Ising model on the Cairo pentagonal lattice, with J₁, J₂, W₁, W₂ and h

The infinite Cairo pentagonal lattice has sites (0,0), (4,4) of type A and (1,−3), (−3,−1), (3,1), (−1,3) of type B, repeated with periods (8,0) and (0,8), with metric R² = x² + y². Each site has a spin σ = ±1, and H = Σ J σᵢσⱼ + Σ W σᵢσⱼσₖ − Σ h σᵢ, counting each pair once, with couplings labelled by symmetry class. W₁ acts on every image of the right triangle (0,0), (3,1), (−1,3) (4/3 per site). W₂ acts on every image of the triangle (5,−1), (0,0), (3,1) (4/3 per site).

class | R² | example | pairs per site
1 | 8 | (5,−1) to (3,1), B–B | 1/3
2 | 10 | (0,0) to (3,1), A–B | 4/3

Bound the ground-state energy per site, E₀, for (J₁, J₂, W₁, W₂, h) = (5, −2, 1, 1, 8), (10, −1, −2, 1, 2) and (5, 5, 1, −2, 7).

With spatial averages M = ⟨σ⟩, C = ⟨σᵢσⱼ⟩ and T = ⟨σᵢσⱼσₖ⟩, the energy per site is E = (1/3)J₁C₁ + (4/3)J₂C₂ + (4/3)W₁T₁ + (4/3)W₂T₂ − (1/3)hM_A − (2/3)hM_B. An inequality that holds in every state of a small cluster can be averaged over all the cluster's symmetry images. That makes it a linear constraint on these moments in any configuration, periodic or not. Below, a, b, c, … are the values on a cluster's sites, in order, and brackets give the classes of their pairs. Each step adds a constraint that the last optimum violates, and minimizes E again. The steps were picked from a wider search, with the final certificate known.

For (5, −2, 1, 1, 8), E = −(8/3)M_A − (16/3)M_B + (5/3)C₁ − (8/3)C₂ + (4/3)T₁ + (4/3)T₂. Term by term, E ≥ −15 at the moments (M_A, M_B, C₁, C₂, T₁, T₂) = (1, 1, −1, 1, −1, −1).
On the pair a (5,−1), b (3,1) [types BB; in class 1], L₁ = ⟨(1−a)(1−b)⟩ = 1 − 2M_B + C₁ ≥ 0. It was −2 at the last optimum; now linear programming gives E ≥ −35/3 at (1, 1, 1, 1, −1, −1).
On the triangle a (5,−1), b (0,0), c (3,1) [types BAB; bc in class 2; abc in T₂], ⟨(1−a)(1−b)(1+c) + (1−a)(1+b)(1−c)⟩ = 2 − 2M_B − 2C₂ + 2T₂, so L₂ = 1 − M_B − C₂ + T₂ ≥ 0. It was −2; now E ≥ −9 at (1, 1, 1, 1, −1, 1).
On (0,0), (3,1), (−1,3) [types ABB; ac in class 2; abc in T₁], ⟨(1−a)(1−b)(1+c) + (1+a)(1−b)(1−c)⟩ = 2 − 2M_B − 2C₂ + 2T₁, so L₃ = 1 − M_B − C₂ + T₁ ≥ 0. It was −2; now E ≥ −7 at (1, 0, −1, 1, 0, 0).
On (0,0), (3,1) [types AB; in class 2], L₄ = ⟨(1−a)(1+b)⟩ = 1 − M_A + M_B − C₂ ≥ 0. It was −1, but (1, 0, −1, 0, −1, −1) still reaches −7.
On a (0,0), b (3,1), c (−1,3), d (1,5) [types ABBB], add these lines, whose means follow the arrows:
  −a → −M_A
  bd − bc → 0, in a further class 3, with R² = 20
  2abc → 2T₁
  acd → T₂
Over 2⁴ states the least sum is −2, so L₅ = 2 − M_A + 2T₁ + T₂ ≥ 0. It was −2; now E ≥ −61/9 at (1, 1/3, −1/3, 1/3, −1/3, −1/3).
The certificate is E + 61/9 = (5/3)L₁ + (11/9)L₂ + (10/9)L₃ + (1/3)L₄ + (1/9)L₅ + (20/9)(1 − M_A), in which no term is negative. From above, a search of periodic cells suggests σ = −1 only where y ≡ 1 mod 6 (18-site cell). Per cell 4 of 6 and 8 of 24 pairs are antiparallel, which matches the optimum, so E₀ = −61/9.
Relative to the ordering energy (a uniformly random configuration’s energy minus this one’s), 61/9, the gap went 121%, 72%, 33%, 3.3%, 3.3%, 0, and dropping one constraint reopens it to 43% (L₁), 33% (L₂), 33% (L₃), 3.3% (L₄) or 3.3% (L₅). For general couplings the multipliers are J₁/3 on L₁, (8W₂ + h − J₁ − 2J₂ − 4W₁)/9 on L₂, (4W₁ + 2h − 2J₁ − 4J₂ − 8W₂)/9 on L₃, (J₁ − 2J₂ − h)/3 on L₄, (J₁ + 2J₂ + 4W₁ + 4W₂ − h)/9 on L₅ and (4J₂ + 7h − 4J₁ − 4W₁ − 4W₂)/9 on (1 − M_A). Varying W₁ alone, the proof holds for 3/4 ≤ W₁ ≤ 15/4. Below 3/4 the structure is beaten by σ = +1 everywhere, with moments (1, 1, 1, 1, 1, 1).

For (10, −1, −2, 1, 2), E = −(2/3)M_A − (4/3)M_B + (10/3)C₁ − (4/3)C₂ − (8/3)T₁ + (4/3)T₂. With L₁ to L₅, E ≥ −8 at (1, 0, −1, 0, 1, −1).
On the sites of L₅, add:
  −a → −M_A
  b + c → 2M_B
  −(ab + ac) → −2C₂
  bc − bd → 0, in class 3
  −2abc → −2T₁
  acd → T₂
Over 2⁴ states the least sum is −2, so L₆ = 2 − M_A + 2M_B − 2C₂ − 2T₁ + T₂ ≥ 0. It was −2; now E ≥ −20/3 at (1, 0, −1, −1, 1, −1).
On (0,0), (3,1), (−1,3) [types ABB; ab in class 2; abc in T₁], ⟨(1−a)(1−b)(1−c) + (1+a)(1+b)(1−c)⟩ = 2 − 2M_B + 2C₂ − 2T₁, so L₇ = 1 − M_B + C₂ − T₁ ≥ 0. It was −1, but (−1, 0, −1, 0, 1, −1) still reaches −20/3.
On (5,−1), (0,0), (3,1) [types BAB; ac in class 1; abc in T₂], ⟨(1−a)(1+b)(1−c) + (1+a)(1+b)(1+c)⟩ = 2 + 2M_A + 2C₁ + 2T₂, so L₈ = 1 + M_A + C₁ + T₂ ≥ 0. It was −2; now E ≥ −6 at (1, 0, −1, −1/2, 1/2, −1).
The certificate is E + 6 = (4/3)L₁ + L₆ + (2/3)L₇ + (1/3)L₈ + (5/3)(1 + C₁). Take σ = −1 only at (−3,−1), (0,0), (3,1), (7,3), (1,5), (0,8), with periods (8,8), (8,−8) (12-site cell). Per cell 4 of 4 and 8 of 16 pairs are antiparallel, and the moments are (0, 0, −1, 0, 1, 0), so E₀ = −6.
Relative to the ordering energy, 6, the gap went 33%, 11%, 11%, 0, and dropping one constraint reopens it to 33% (L₁), 33% (L₆), 11% (L₇) or 11% (L₈). The simpler choice of σ = −1 only where x ≡ 3 mod 4 (6-site cell) has moments (1, 0, −1, 0, 0, −1), so the certificate's nonzero term is L₇ = 1, and it lies (2/3)·1 = 2/3 above the lower bound.

For (5, 5, 1, −2, 7), E = −(7/3)M_A − (14/3)M_B + (5/3)C₁ + (20/3)C₂ + (4/3)T₁ − (8/3)T₂. With L₁ to L₈, E ≥ −16 at (1, 1, 1, −1, −1, 1).
On the sites of L₄, L₉ = ⟨(1−a)(1−b)⟩ = 1 − M_A − M_B + C₂ ≥ 0. It was −2; now E ≥ −37/3 at (0, 0, −1, −1, −1, 1).
On the sites of L₂, ⟨(1−a)(1−b)(1−c) + (1−a)(1+b)(1+c)⟩ = 2 − 2M_B + 2C₂ − 2T₂, so L₁₀ = 1 − M_B + C₂ − T₂ ≥ 0. It was −1; now E ≥ −10 at (1, −1, −1, −1, −1, 1).
On the sites of L₇, ⟨(1−a)(1−b)(1+c) + (1+a)(1+b)(1+c)⟩ = 2 + 2M_B + 2C₂ + 2T₁, so L₁₁ = 1 + M_B + C₂ + T₁ ≥ 0. It was −2; now E ≥ −25/3 at (0, 0, −1, −1, 0, 0).
On the sites of L₅, add:
  a → M_A
  2b + c − d → 2M_B
  cd → C₁
  2(ab + ac) → 4C₂
  bc − bd → 0, in class 3
  2abc → 2T₁
  −acd → −T₂
Over 2⁴ states the least sum is −3, so L₁₂ = 3 + M_A + 2M_B + C₁ + 4C₂ + 2T₁ − T₂ ≥ 0. It was −2; now E ≥ −8 at (1, 0, −1, 0, −1, 1).
On the sites of L₈, ⟨(1−a)(1−b)(1−c) + (1+a)(1−b)(1+c)⟩ = 2 − 2M_A + 2C₁ − 2T₂, so L₁₃ = 1 − M_A + C₁ − T₂ ≥ 0. It was −2; now E ≥ −22/3 at (1/3, 1/3, −1/3, −1/3, −1, 1/3).
On a (5,−1), b (0,0), c (8,0), d (3,1), e (4,4) [types BAABA], add:
  −b − 2e → −3M_A
  −2(a + d) → −4M_B
  2ad → 2C₁
  2de + ac + bd → 4C₂
  be − ce → 0, in a further class 5, with R² = 32
  −abd − 2ade → −3T₂
Over 2⁵ states the least sum is −4, so L₁₄ = 4 − 3M_A − 4M_B + 2C₁ + 4C₂ − 3T₂ ≥ 0. It was −4/3; now E ≥ −7 at (0, 1/2, 0, −1/2, −1, 0).
The certificate is E + 7 = (5/8)L₁ + (17/8)L₉ + (11/8)L₁₀ + (13/24)L₁₂ + (1/4)L₁₄ + (1/4)(1 + T₁). Take σ = −1 only where x − y ≡ 0, 6, 10 mod 16 (12-site cell). Per cell 2 of 4 and 12 of 16 pairs are antiparallel, which matches the optimum, so E₀ = −7.
Relative to the ordering energy, 7, the gap went 129%, 76%, 43%, 19%, 14%, 4.8%, 0, and dropping one constraint reopens it to 6.7% (L₁), 19% (L₉), 23% (L₁₀), 7.9% (L₁₂) or 4.8% (L₁₄). For general couplings the multipliers are (3J₁ + 2J₂ + 12W₂ + 2h)/24 on L₁, (18J₂ + 28W₂ + 6h − 5J₁)/24 on L₉, (6J₂ + 2h − 7J₁ − 12W₂)/24 on L₁₀, (J₁ + 6J₂ + 4W₂ − 2h)/24 on L₁₂, (J₁ − 2J₂ − 4W₂)/12 on L₁₄ and (16W₁ + 2h − J₁ − 6J₂ − 4W₂)/12 on (1 + T₁). Varying h alone, the proof holds for 11/2 ≤ h ≤ 27/2.

The searches whose results were kept took 0.5 s.